Random pinning in a harmonic chain: the zero-point energy

Atoms of mass 1 on the infinite chain have one displacement x each. A site has 2 neighbours. A bond costs ½K(x_i − x_j)², with K = 1, and each site has a tether 2x². Independently, with probability 1/2, each tether has its stiffness multiplied by 4.
Bound the quantum ground-state energy per atom, e, with ħ = 1.

Bounds and ranges, including those in percent, are rounded outwards (lower ends down, upper ends up). Gaps and other percentages come from the printed bounds.

Let ξ = 1 or 4 be the factor on a tether's stiffness, so that ξ_k = ⟨ξᵏ⟩ = 5/2, 17/2, 65/2, 257/2. With D the force-constant matrix in mass-weighted coordinates, e = ½ tr √D per atom. This is 1.216006 to 1.216007 if every ξ = 1, and 2.119678 to 2.119679 if every ξ = 4. It is jointly concave in the ξ's and, as a trace norm, jointly convex in their square roots. By Jensen's inequality, the uniform crystal with ξ = 5/2 gives e ≤ 1.7291, and that with ξ = 9/4 = ⟨√ξ⟩² gives e ≥ 1.6548. Raising one ξ lowers D^(−1/2), and with it the slope of e in any other, so e is also concave in the probability. Two pure domains thus give e ≥ 1/2 × 1.216006 + 1/2 × 2.119678 ≥ 1.6678.

At most μ₀ = 1 mode per atom can have ω > 0. The moments μ_k = tr Dᵏ per atom are sums over closed walks on the atoms. Staying has the weight (2 + 4ξ)/m, and stepping along a bond −K/m. Using one tether j times brings a factor ξ_j:
μ₁ = 2 + 4ξ₁ = 12
μ₂ = 6 + 16ξ₁ + 16ξ₂ = 182
μ₃ = 20 + 72ξ₁ + 96ξ₂ + 64ξ₃ = 3096
μ₄ = 70 + 320ξ₁ + 512ξ₂ + 64ξ₁² + 512ξ₃ + 256ξ₄ = 55158

Now 2e sums ω over the modes, and μ_k sums ω²ᵏ. By Hölder's inequality, e ≤ ½√(μ₀μ₁) ≤ 1.7321 and e ≥ ½√(μ₁³/μ₂) ≥ 1.5406. Polynomials that are nonnegative for ω ≥ 0 and have no odd power beyond ω, summed over the modes, do better:
(ω − 3)²(ω − 4)²(ω² + 14ω + 61) = ω⁶ − 62ω⁴ + 2245ω² − 8232ω + 8784 ≥ 0, so 16464e ≤ 8784μ₀ + 2245μ₁ − 62μ₂ + μ₃, or e ≤ 1.6725.
ω(ω − 3)²(ω − 4)²(61ω³ + 854ω² + 4309ω + 8232) = 61ω⁸ − 3194ω⁶ + 64621ω⁴ − 762480ω² + 1185408ω ≥ 0, so 2370816e ≥ 762480μ₁ − 64621μ₂ + 3194μ₃ − 61μ₄, or e ≥ 1.6503.

Such polynomials with n double roots need the moments up to μ_2n, and the best roots are Gauss nodes. The moments are exact, from an expansion in the fluctuations of ξ with the listed number of terms.
n | μ_2n/μ_(2n−1) | terms | e ≥ | e ≤ | gap/upper bound | seconds from n − 1 to n
2 | 17.8 | 10 | 1.6635 | 1.6695 | 0.36% | 0.002
3 | 18.3 | 22 | 1.66769 | 1.66876 | 0.064% | 0.001
4 | 18.4 | 44 | 1.668585 | 1.668638 | 0.0032% | 0.001
5 | 18.5 | 84 | 1.668624 | 1.668635 | 0.00066% | 0.002
6 | 18.6 | 155 | 1.668633 | 1.668635 | 0.00012% | 0.002
In all, 1.668633 ≤ e ≤ 1.668635.

The random mixture lies 0.047% to 0.048% above two pure domains. At other probabilities, with n = 15:
probability | μ₁ | μ₂ | e ≥ | e ≤ | excess over domains
0.1 | 7.2 | 66.8 | 1.306660 | 1.306661 | 0.021% to 0.023%
0.25 | 9 | 110 | 1.442520 | 1.442521 | 0.041% to 0.042%
0.75 | 15 | 254 | 1.894351 | 1.894352 | 0.031% to 0.032%
0.9 | 16.8 | 297.2 | 2.029594 | 2.029595 | 0.013% to 0.015%